Certifying the spin gap of a C₁₂H₁₂ anion with one hexagon in the Hubbard model

The neutral parent is C₁₂H₁₂, with the SMILES [CH2]C([CH2])=Cc1ccc(C=C)cc1. Its 12 carbons, numbered in that order, have one π orbital each, and the 12 bonds are 1–2–3, 4–5–…–10, 11–12, 2–4, 5–12 and 8–11. The Hamiltonian is H = −t Σ hᵢⱼ + U Σ nᵢ↑nᵢ↓, where hᵢⱼ = Σσ (c†ᵢσ cⱼσ + h.c.) hops along a bond. Here t = 1 and U = 2, so energies are in units of t.

For 13 π electrons in this finite lattice model, E(S) is the lowest energy with total spin S. Which spin lies lowest, and by how much?

Bounds are rounded outwards (lower ones down, upper ones up). Gaps and percentages come from the rounded numbers.

The Hückel levels are ±2.236, ±1.848, ±1.414, ±1, ±0.765 and 0 (twice), so 13 free electrons leave an open shell, with three in the two orbitals at 0. That level is spanned by |1⟩ − |3⟩ and 2|1⟩ − 2|4⟩ + |6⟩ − |8⟩ + |10⟩ + |12⟩. The table has the first four of the six possible spins.

S | multiplets | free electrons | E(S) ≤ (Lanczos vector)
1/2 | 339,768 | −14.53 | −8.522
3/2 | 283,140 | −13.76 | −8.032
5/2 | 94,380 | −12.00 | −6.794
7/2 | 13,728 | −9.58 | −5.196

The trial states suggest Δ = E(3/2) − E(1/2) ≈ 0.490, but a positive lower bound on Δ needs a lower bound on E(3/2) above −8.522. We minimize ⟨H⟩ over moments for which ⟨A†B⟩ is a positive semidefinite matrix, and verify the dual solution in interval arithmetic. The sector enters as ⟨A†Z⟩ = 0 for Z = Σnᵢ − 13 and the total Sᶻ − S and S⁺, which annihilate a multiplet's top state. Moments are averaged over the four permutations of the atoms that preserve H. Rung 0 draws A and B from 1, cᵢσ, nᵢ, nᵢ↑nᵢ↓, cᵢ↑cᵢ↓ and the spins Sᵢ, and each later rung adds a family, all together with adjoints, spin-rotated images and i ↔ j.

rung | added | moments | seconds | E(1/2) ≥ | E(3/2) ≥ | Δ ≥ | Δ ≤
0 | – | 538 and 538 | 1.3 | −12.527 | −11.762 | −3.240 | 4.495
1 | nᵢ↓cᵢ↑ on the 12 atoms | 772 and 772 | 1.7 | −9.125 | −8.608 | −0.086 | 1.093
2 | Sᶻᵢcⱼ↑ + S⁻ᵢcⱼ↓ on the 12 bonds | 1558 and 1558 | 8.9 | −8.784 | −8.283 | 0.239 | 0.752
3 | Sᶻᵢcₖ↑ + S⁻ᵢcₖ↓ on the 15 pairs i, k two bonds apart | 3092 and 3092 | 43 | −8.676 | −8.228 | 0.294 | 0.644
4 | c†ᵢσ cⱼσ′ and cᵢσ cⱼσ′ on the 12 bonds | 4082 and 4082 | 92 | −8.673 | −8.218 | 0.304 | 0.641

Rung 2 is the first to prove Δ > 0, and the last bracket is 69% as wide as the expected gap. For the other spins, rung 1 without the condition on S⁺ gives E(S) ≥ −7.426 for all S ≥ 5/2. So the ground state is a doublet, and these bounds put every other spin at least 0.304 higher. The differences of each rung's two lower bounds, 0.517, 0.501, 0.448 and 0.455 from rung 1 on, are only estimates. At rung 2, a rotation-invariant mixture with only ⟨S²⟩ ≥ 15/4 has 793 moments and gives E(3/2) ≥ −8.829, a loss of 0.546. Keeping Sᶻ = 3/2 but dropping the condition on S⁺ gives −8.283, with no loss at these digits.

Some uncertified moments at rung 4, beside the symmetry-averaged trial states', are:

moment | S = 1/2, optimum | S = 1/2, trial | S = 3/2, optimum | S = 3/2, trial
⟨Sᶻ₁⟩ | 0.248 | 0.288 | 0.349 | 0.358
⟨Sᶻ₂⟩ | −0.036 | −0.049 | −0.055 | −0.069
⟨Sᶻ₄⟩ | 0.025 | 0.011 | 0.227 | 0.256
⟨Sᶻ₅⟩ | −0.003 | −0.009 | 0.044 | 0.046
⟨Sᶻ₆⟩ | 0.003 | −0.005 | 0.065 | 0.040
⟨Sᶻ₇⟩ | 0.004 | 0.001 | 0.066 | 0.039
⟨Sᶻ₈⟩ | −0.001 | −0.011 | 0.077 | 0.097
⟨Sᶻ₉⟩ | 0.002 | 0.004 | 0.036 | 0.032
⟨h₁₂⟩ | 1.114 | 1.127 | 1.058 | 1.067
⟨h₂₄⟩ | 0.960 | 0.943 | 1.036 | 1.039
⟨h₄₅⟩ | 1.160 | 1.190 | 0.941 | 0.880
⟨h₅₆⟩ | 0.977 | 0.973 | 1.014 | 1.032
⟨h₆₇⟩ | 1.371 | 1.392 | 1.290 | 1.392
⟨h₇₈⟩ | 1.059 | 1.075 | 0.954 | 0.916
⟨h₈₉⟩ | 0.898 | 0.852 | 1.063 | 1.113
⟨h₉,₁₀⟩ | 1.552 | 1.600 | 1.266 | 1.202
electrons per orbital at −1.000 | 1.937 | 1.938 | 1.925 | 1.935
electrons per orbital at −0.765 | 1.920 | 1.922 | 1.897 | 1.937
electrons per orbital at 0.000 | 1.389 | 1.447 | 1.035 | 1.007
electrons per orbital at 0.765 | 0.186 | 0.128 | 0.810 | 1.004
electrons per orbital at 1.000 | 0.107 | 0.071 | 0.232 | 0.075

For other values of U the first rungs give these lower bounds on Δ.

U | E(1/2) ≤ | E(3/2) ≤ | difference | rung 1 | rung 2
1 | −11.315 | −10.717 | 0.598 | 0.399 | 0.515
4 | −4.000 | −3.655 | 0.345 | −0.888 | −0.246
8 | 2.439 | 2.638 | 0.199 | −1.570 | −0.672
16 | 12.041 | 12.145 | 0.104 | −1.840 | −0.817